The best shape of cluster for the Hubbard model on the simple hexagonal lattice at n = 1

Spin-½ electrons move on an infinite three-dimensional lattice. The bond vectors, in the lattice basis, are of two types:
  α: (1,0,0), (0,1,0), (1,1,0), with t = 1
  β (between layers): (0,0,1), with t = 0.5
Each site has eight bonds.

  H = −Σ_bonds t T_ij + Σ_sites U d_i,

with T_ij = Σ_σ (c†_iσ c_jσ + h.c.), n_i = n_i↑ + n_i↓ and d_i = n_i↑ n_i↓. Here U = 2. There is n = 1 electron per site, and e is the ground-state energy per site.

Which of these clusters of six sites gives the highest lower bound on e? Sites are named by position, so 100 is the site at (1,0,0).
  (a) 000 001 002 003 004 010
  (b) 001 002 003 010 011 110
  (c) 001 002 003 010 011 112
  (d) 011 101 110 111 112 221
  (e) 000 001 002 003 011 111
  (f) 010 011 100 110 111 221
  (g) 000 001 010 100 110 120
  (h) 001 010 011 021 111 121
  (i) 000 001 010 011 110 111

Bounds are rounded outwards (lower ones down, upper ones up), and a tiny safety margin can shift even round values. Gaps come from the printed numbers.

Averaging a ground state over the lattice's symmetries keeps its energy and gives equivalent terms equal means. So if a cluster operator h has the same total coefficient, for each type of term, as one cell of H − μ Σ n_i, then e − μ = ⟨h⟩, which is at least the lowest level λ of h over all sectors of particle number and Sᶻ. Each bound has its own best μ, and a cluster's means refer to a mixture of the lowest states of h with the right density. A cell has three α bonds and one β bond, so with the sites numbered as listed, equal weights are:
cluster | bonds | shape | weight of a bond (α, β) | of a site
(a) | α 16, β 12 23 34 45 | path | 3, 1/4 | 1/6
(b) | α 15 46, β 12 23 45 | path | 3/2, 1/3 | 1/6
(c) | α 15 26, β 12 23 45 | tree | 3/2, 1/3 | 1/6
(d) | α 14 24 46, β 34 45 | star | 1, 1/2 | 1/6
(e) | α 25 26 56, β 12 23 34 | triangle, three dangling sites | 1, 1/3 | 1/6
(f) | α 14 25 34 56, β 12 45 | 4-ring, two dangling sites | 3/4, 1/2 | 1/6
(g) | α 13 14 15 35 36 45 56, β 12 | three triangles, one dangling site | 3/7, 1 | 1/6
(h) | α 13 15 34 35 36 46 56, β 23 | three triangles, one dangling site | 3/7, 1 | 1/6
(i) | α 13 15 24 26 35 46, β 12 34 56 | two triangles, three 4-rings | 1/2, 1/3 | 1/6

Upper bounds come from trial states. Uncorrelated sites, filled at random so as to minimize just the on-site terms, have energy 0. A Hartree–Fock state with no appreciable local spins and about equal densities on all sites gives e ≤ −1.5444. Separate rods holding 7/12 of the bonds, in matrix-product states of bond dimension 50, give e ≤ −1.2437. A gap is the distance from a lower bound to −1.5444, relative to the energy 1.5444 gained over the uncorrelated sites.

Each bound is at its best μ. N lists the particle numbers in one optimal mixture, with uncertified probabilities.
cluster | equal weights | optimized weights | gap | N | seconds
(a) | −6.1539 | −5.6029 | 263% | 2 (0.01), 3 (0.07), 4 (0.20), 5 (0.10), 6 (0.17), 7 (0.22), 8 (0.13), 9 (0.09), 10 (0.01) | 0.8
(b) | −5.9073 | −5.5656 | 260% | 4 (0.04), 5 (0.37), 6 (0.19), 7 (0.35), 8 (0.05) | 0.7
(c) | −5.7184 | −5.5620 | 260% | 5 (0.454), 6 (0.092), 7 (0.454) | 1
(d) | −3.3166 | −3.0708 | 99% | 3 (0.02), 4 (0.09), 5 (0.20), 6 (0.38), 7 (0.18), 8 (0.10), 9 (0.02), others (0.01) | 0.5
(e) | −3.8366 | −3.0395 | 97% | 6 | 0.8
(f) | −4.0629 | −3.8865 | 152% | 4 (0.02), 5 (0.05), 6 (0.85), 7 (0.06), 8 (0.02) | 0.4
(g) | −3.0943 | −2.7161 | 76% | 6 | 1
(h) | −3.0341 | −2.6598 | 72% | 6 | 0.6
(i) | −2.9042 | −2.9042 | 88% | 6 | 0.2

Cluster (h) is best after optimization, while with equal weights (i) is best. More bonds do not settle it: (i) has 9, against 8 in (h). Reweighting helps (e) most, by 0.7971.

The weights of (a), at μ = 1, round to
  h = −3 T_16 − 0.5 T_12 + 1.27 d_1 + 0.73 d_6 − 0.64 n_1 − 0.36 n_6.
With 0, 1, 2, … electrons the lowest levels are about 0.00, −3.54, −6.603, −6.603, −6.603, −6.603, −6.603, −6.603, −6.603, −6.603, −6.603, −3.54, 0.00. The proved minimum gives e ≥ −6.6031 + 1 = −5.6031. A separate certificate, not shown, has less rounded coefficients, and its own minimum over all particle numbers gives −5.6029.

The weights of (g), at μ = 2.23, round to
  h = −0.69 T_13 − 0.42 T_14 − 0.71 T_15 − 0.52 T_35 − 0.28 T_36 − 0.09 T_45 − 0.29 T_56 − 0.5 T_12 + 1.09 d_1 + 0.02 d_2 + 0.26 d_3 + 0.06 d_4 + 0.41 d_5 + 0.16 d_6 − 0.79 n_1 + 0.03 n_2 − 0.53 n_3 − 0.01 n_4 − 0.67 n_5 − 0.26 n_6.
The levels are about 0.00, −2.11, −4.03, −4.50, −4.919, −4.943, −4.947, −4.940, −4.88, −4.75, −4.51, −3.64, −2.46. The proved minimum gives e ≥ −4.9472 + 2.23 = −2.7172. A separate certificate with less rounded coefficients gives −2.7161.

For (h), at μ = 1.59, h is the sum over rows of the coefficient times the average of the operators.
operators | equal share | mean at equal shares (uncertified) | optimized coefficient, rounded
T_ij on α bonds, total −3:
  T_13, T_34 | 2/7 | 0.68 | −1.04
  T_15, T_46 | 2/7 | 1.57 | −0.35
  T_35, T_36 | 2/7 | 0.58 | −1.4
  T_56 | 1/7 | 0.71 | −0.21
d_i, total 2:
  d_1, d_4 | 1/3 | 0.19 | 0.3
  d_2 | 1/6 | 0.44 | 0.03
  d_3 | 1/6 | 0.19 | 1.17
  d_5, d_6 | 1/3 | 0.18 | 0.5
n_i, total −1.59:
  n_1, n_4 | 1/3 | 0.95 | −0.31
  n_2 | 1/6 | 1.36 | 0.05
  n_3 | 1/6 | 0.90 | −0.86
  n_5, n_6 | 1/3 | 0.91 | −0.47
The terms that leave no choice add −0.5 T_23.
The levels are about 0.00, −2.00, −3.69, −3.95, −4.17, −4.221, −4.250, −4.225, −4.17, −3.94, −3.64, −2.58, −1.18. The proved minimum gives e ≥ −4.2498 + 1.59 = −2.6598. Equal weights let ⟨T_15⟩ exceed ⟨T_35⟩ by 0.99, and the optimum brings both to about 0.88.

The gap 1.1154 of (h) splits among the terms of H by the difference of their uncertified means:
term | coefficient per site | mean in the bound | in the best trial state | part of the gap
T_ij on α bonds | −3 | 0.8841 | 0.6342 | 0.7497
T_ij on β bonds | −0.5 | 0.9005 | 0.2835 | 0.3085
d_i | 2 | 0.2214 | 0.2500 | 0.0572

Two shapes can share H, each adding its own λ. Pairing (h) with (i) gives −2.6295 and with (d) −2.6594, and pairing it with (a), (b), (c), (e), (f) or (g) gains nothing at this precision.

Result: −2.6295 ≤ e ≤ −1.5444, a gap of 70%. The lower bound comes from pairing (h) with (i), by a separate certificate that is not shown.

With U set to zero, the optimized bounds become (a) −6.0828, (b) −6.0452, (c) −6.0416, (d) −3.5356, (e) −3.5001, (f) −4.3589, (g) −3.1774, (h) −3.1305 and (i) −3.3334, so the lead is unchanged.